The Hartree–Fock weight in [CH₂CHCHCHCHCHCH₂]⁺, from energy moments

C₇H₉⁺ is the planar all-trans zigzag CH₂–CH–CH–CH–CH–CH–CH₂, numbered 1 to 7 in that order. Its chain bonds lie in the yz plane at ±30° to +y, with the even atoms towards +z, and all its angles are 120°. Its bonds, and their symmetric copies, are C1–C2 = 1.36, C2–C3 = 1.43, C3–C4 = 1.40 and C–H = 1.09 Å. Ĥ is the Coulomb Hamiltonian of 6 π electrons (44 more are frozen) in 7 orbitals: π₁² π₂² π₃² of Hartree–Fock (RHF) in cc-pVDZ, and the 4 virtual π combinations closest to the STO-3G space. Its rounded integrals define a finite-basis problem, not the continuum one. Energies are in mEh, with totals counted from E(RHF) = −270.042 Eh. The Fock levels are π₁ −650 (27% on C4), π₂ −584 (26% each on C2 and C6), π₃ −491 (28% on C4), π₄ −110 (32% each on C3 and C5), π₅ 50, π₆ 163 (24% each on C2 and C6) and π₇ 228 (22% on C4). Percentages are uncertified weights of orbitals on atoms and, below, of vectors in excitations i → a of the RHF determinant (only the largest are listed).

ψ is the lowest of 254 ¹A₁ states (in C₂v), with energy E₀. Bound w = |⟨Φ|ψ⟩|², for the RHF determinant Φ, from its Lanczos coefficients a_k (diagonal) and b_k, which encode its energy moments, and a sharp floor under the second level. Bounds are rounded outwards. Widths are taken from the printed bounds; other table entries, intermediate steps and diagnostics use unrounded values.

As exceptions, (V/D)², the share of the variance and the share of the slack come from the printed numbers.

The second ¹A₁ level (43% π₂ → π₄), rounded down, is β = 171. A verified Cholesky factorization of Ĥ − β plus a rank-one term proves that only ψ lies below it (this step needs the whole matrix, and is not timed below). So w is Φ's whole weight below 171. These are the heaviest excitations in ψ, each with the norm V and mean energy D of its part of ĤΦ, and the first-order weight (V/D)² (all uncertified):
excitation | coupling V | energy D | (V/D)² | weight in ψ
π₂ π₃ → π₅ π₆ | 74 | 1043 | 0.0050 | 0.0096
π₃² → π₄² | 49 | 460 | 0.011 | 0.0090
π₂ π₃ → π₄ π₅ | 57 | 759 | 0.0056 | 0.0080
π₃² → π₅² | 58 | 707 | 0.0067 | 0.0064
π₁ π₃ → π₅ π₇ | 67 | 1108 | 0.0037 | 0.0061

Their V² make up 36% of the variance, b₁² = 229.51². With a₁ = 0, Cantelli's inequality gives w ≥ 171²/(171² + 229.51²) ≈ 0.356. Next, a₂ = 814.98, so the Ritz values are 407.49 ∓ √(407.49² + 229.51²) = −60.19 and 875.17. As E₀ is below the first, averaging (Ĥ − 875.17)² in Φ gives w ≤ (229.51² + 875.17²)/935.36² ≈ 0.936 (Gauss). For the other side, the pivots of the Lanczos matrix minus β start from d₁ = −171, with d₂ = 814.98 − 171 + 229.51²/171 = 952.0. Closing the chain with a* = β + b₂²/d₂ = 171 + 341.31²/952.0 = 293.4 makes β an eigenvalue, with the levels −88.1, 171 and 1025.5 (Gauss–Radau) and the lowest eigenvector (1, −0.3840, 0.3435). No spectrum with these moments has less weight below β (Chebyshev–Markov–Stieltjes), so w ≥ 1/(1 + 0.3840² + 0.3435²) ≈ 0.790.

Repeating this for 9 steps (0.6 ms to find a_k and b_k), the lowest levels also enclose E₀ (Lehmann, Ritz). The last column uses the uncertified w = 0.90942:
k | a_k | b_k | d_k | a* | E₀ ≥ | E₀ ≤ | w ≥ | w ≤ | width/(1 − w)
1 | 0 | 230 | −171 | −137 | −308.1 | 0 | 0.356 | 1 | 7.1
2 | 815 | 341 | 952 | 293 | −88.2 | −60.1 | 0.790 | 0.936 | 1.6
3 | 1353 | 549 | 1060 | 456 | −70.4 | −65.9 | 0.888 | 0.920 | 0.35
4 | 1342 | 775 | 886 | 849 | −68.5 | −67.0 | 0.902 | 0.915 | 0.14
5 | 1678 | 693 | 829 | 750 | −67.95 | −67.52 | 0.9072 | 0.9118 | 0.051
6 | 1410 | 660 | 659 | 831 | −67.83 | −67.68 | 0.9085 | 0.9103 | 0.020
7 | 1653 | 696 | 821 | 762 | −67.779 | −67.738 | 0.90913 | 0.90973 | 0.0066
8 | 1641 | 843 | 879 | 978 | −67.767 | −67.752 | 0.90931 | 0.90955 | 0.0026
9 | 1845 | 922 | 867 | 1152 | −67.7627 | −67.7574 | 0.909373 | 0.909472 | 0.0011

At k = 3, 67% of the slack is in the lower bound, whose spectrum puts 0.046 at 171. The true second level has 0.0021, and the heaviest excited levels have 0.0074 at 237 (35% π₂ → π₄), 0.011 at 621 (45% π₂ π₃ → π₄ π₅) and 0.010 at 724 (16% π₂ π₃ → π₅ π₆), uncertified. Lowering β to 52 or −20 would leave w ≥ 0.824 or 0.553. Knowing E₀ = −67.76 would give Eckart's w ≥ 171/238.76 ≈ 0.716, and Gordon's w ≤ 1/(1 + (67.76/229.51)²) ≈ 0.920, and then [0.891, 0.913] at k = 2, [0.9064, 0.9106] at k = 3 and [0.9084, 0.9099] at k = 4.

Varying C1–C2, with new orbitals each time:
C1–C2 | b₁ | a₂ | b₂ | β | w ≥ (Cantelli) | w at k = 2 | w later | heaviest excitation
1.20 Å | 229 | 907 | 334 | 226 | 0.492 | [0.856, 0.947] | [0.9284, 0.9307] at k = 5 | 0.67% π₃² → π₄²
1.36 Å | 230 | 815 | 341 | 171 | 0.356 | [0.790, 0.936] | [0.9072, 0.9118] at k = 5 | 0.96% π₂ π₃ → π₅ π₆
1.50 Å | 229 | 762 | 352 | 124 | 0.226 | [0.704, 0.929] | [0.8870, 0.8910] at k = 6 | 1.4% π₂ π₃ → π₄ π₅
1.60 Å | 229 | 737 | 359 | 96 | 0.149 | [0.632, 0.925] | [0.8728, 0.8757] at k = 7 | 1.8% π₃² → π₄²

So w falls at each step from 1.20 Å to 1.60 Å.